15 spin-polarized electrons on Haldane's sphere at 2l = 30 with Coulomb repulsion

N = 15 spin-polarized electrons share the 31 orbitals of one Landau level on a sphere, a finite shell with l = 15. That is the value 2l = (7/3) N − 5 of Jain's ν = 3/7 state. With n_m the number of pairs of angular momentum 2l − m (m odd), and Haldane's pseudopotentials V_m as coefficients,
H = 0.4606 n₁ + 0.2928 n₃ + 0.2346 n₅ + 0.2034 n₇ + 0.1835 n₉ + 0.1697 n₁₁ + 0.1595 n₁₃ + 0.1519 n₁₅ + 0.146 n₁₇ + 0.1415 n₁₉ + 0.1379 n₂₁ + 0.1353 n₂₃ + 0.1333 n₂₅ + 0.1321 n₂₇ + 0.1314 n₂₉.
These are the rounded values for 1/r (in units of e²/εℓ) in the n = 0 Landau level, with r the chord in magnetic lengths ℓ and radius √15. There is no neutralizing background. Bound the ground-state energy E.

Bounds are rounded outwards (lower ones down, upper ones up), and the certificate's constant down. Gaps come from the printed numbers.

The 15 numbers n_m ≥ 0 sum to 105. Spread evenly over the pair states they give 23.537, the mean energy of all 3.0×10⁸ states. The occupations 1000011111110000000011111100001 of the L_z orbitals give E ≤ 22.438. An unrestricted determinant (0.7 s) gives E ≤ 22.315. Gaps to the best upper bound are given as shares of the 1.222 gained below that mean.

Minimizing ⟨H⟩ over mean n_m, under conditions that every state obeys, bounds E from below. The rank-k density multipole has the square G_k = 15 + 2 Σ R_k(m) n_m ≥ 0, where the 6j symbol in R_k(m) = 31(−1)^m{15 15 30−m; 15 15 k} makes it a polynomial in x = (30 − m)(31 − m)/480 − 1: R₁ = x, R₂ = (480 x² + x − 160)/319.
With G₁ alone, the minimum 18.979 has n₉ ≈ 84.15 and n₁₁ = 855/41, where R₁ ≈ −0.038, −0.208 and G₁ = 0. Dually, with rounded multipliers, every V_m ≥ 0.1865 + 0.0808 R₁, and Σ R_k n_m ≥ −7.5, so E ≥ 105·0.1865 − 7.5·0.0808 ≥ 18.976.
With G₁ and G₂ alone, the minimum 20.429 has n₅ ≈ 29.04, n₇ ≈ 50.50 and n₂₉ ≈ 25.46, where R₂ ≈ −0.312, −0.467, 0.988 and G₁ = G₂ = 0. Dually, again with rounded multipliers, every V_m ≥ 0.2062 + 0.1191 R₁ + 0.0443 R₂, so E ≥ 105·0.2062 − 7.5·0.1634 ≥ 20.425.
With G₁, …, G₃ alone, the minimum 21.234 has n₃ ≈ 16.77, n₅ ≈ 39.09, n₁₇ ≈ 44.56 and n₁₉ ≈ 4.58, where R₃ ≈ −0.388, −0.426, 0.337, 0.139 and G₁ = G₂ = G₃ = 0.
With G₁, …, G₄ alone, the minimum 21.450 has n₃ ≈ 28.70, n₅ ≈ 16.98, n₁₃ ≈ 34.92, n₁₅ ≈ 13.98 and n₂₉ ≈ 10.41, where R₄ ≈ −0.403, −0.042, −0.034, −0.286, 0.958 and G₁ = G₂ = G₃ = G₄ = 0.
Each row gives the bound, and the multipole that its minimum violates most, both from unrounded n_m.
conditions | E ≥ | gap | worst multipole | time
G_k, k ≤ 1 | 18.979 | 273% | G₂ = −87 | <1 ms
G_k, k ≤ 2 | 20.429 | 154% | G₃ = −82 | 1 ms
G_k, k ≤ 3 | 21.234 | 88% | G₄ = −43 | 2 ms
G_k, k ≤ 4 | 21.450 | 71% | G₅ = −27 | 2 ms
G_k, k ≤ 5 | 21.501 | 67% | G₁₃ = −18 | 3 ms
G_k, k ≤ 6 | 21.501 | 67% | G₁₃ = −18 | 3 ms
G_k, k ≤ 8 | 21.501 | 67% | G₁₃ = −18 | 4 ms
G_k, k ≤ 10 | 21.503 | 66% | G₁₃ = −14 | 6 ms
G_k, k ≤ 12 | 21.503 | 66% | G₁₃ = −19 | 10 ms
G_k, k ≤ 16 | 21.548 | 63% | all ≥ 0 | 20 ms
Onsager's choice, subtracting the potential's own multipole expansion, gives 19.448 (gap 235%).

A rounded certificate for the full linear program subtracts
0.0954 G₁ + 0.066 G₂ + 0.038 G₃ + 0.0165 G₄ + 0.0042 G₅ + 0.0025 G₁₁ + 0.0059 G₁₂ + 0.0079 G₁₃ + 0.0069 G₁₄ + 0.0039 G₁₅ + 0.0005 G₁₆
from H, leaving the constant −3.715500 and pair energies ≥ 0.240530. So E ≥ 105·0.240530 − 3.715500 ≥ 21.540. The best trial state's excess of 0.775 over that sits, by unrounded values, in G₃ (23%), G₂ (22%), G₄ (14%), G₁ (12%), G₁₃ (6%) and G₁₂ (5%), with the other 18% in smaller terms. The unrounded certificate, which isn't printed, proves the stronger 21.548.

For cubic O, O†O + OO† has no three-body part, so it constrains the n_m too. Its positivity for O = a†a†a† (T1: 41 blocks up to 5×5, 90 ms) gives 21.771 (gap 45%). Adding O = a†a†a (T2: 45 blocks up to 15×15, 0.3 s) gives 21.880 (gap 36%). In all, 21.880 ≤ E ≤ 22.315, with the lower bound from the run with T2, whose own certificate isn't printed.

The mean n_m for m ≤ 19 at each optimum, and the structure factor from all the unrounded n_m (uncertified):
m | x | spread evenly | linear program | + T1, T2 | best trial
1 | 0.81 | 13.32 | 0.74 | 4.48 | 7.60
3 | 0.58 | 12.42 | 30.56 | 20.88 | 16.29
5 | 0.35 | 11.52 | 7.04 | 11.92 | 12.57
7 | 0.15 | 10.61 | 0.49 | 7.33 | 8.56
9 | −0.04 | 9.71 | 15.43 | 8.88 | 9.19
11 | −0.21 | 8.81 | 9.83 | 10.54 | 10.37
13 | −0.36 | 7.90 | 14.49 | 9.83 | 9.47
15 | −0.50 | 7.00 | 0 | 7.86 | 7.32
17 | −0.62 | 6.10 | 10.76 | 5.85 | 5.54
19 | −0.73 | 5.19 | 0 | 4.55 | 4.75
G_k/15 for k = 1, …, 12, linear program: 0, 0, 0, 0, 0, 1.53, 2.86, 1.96, 0.71, 0.19, 0, 0.
+ T1, T2: 0.00, 0.04, 0.13, 0.26, 0.45, 1.56, 1.61, 1.11, 0.78, 0.55, 0.39, 0.28.
Best trial: 0.06, 0.17, 0.31, 0.45, 0.56, 1.10, 1.27, 0.73, 0.68, 0.61, 0.53, 0.46.

Adding ⟨H⟩ ≤ 22.315 and extremizing each quantity proves that every ground state has 4.43 ≤ ⟨n₁⟩ ≤ 9.90, 6.45 ≤ ⟨n₃⟩ ≤ 22.10, 1.82 ≤ ⟨G₇⟩ ≤ 37.63 and G₁ ≤ 4.79. As L(L + 1) = 240 G₁, its angular momentum is L ≤ 33, out of a possible 120.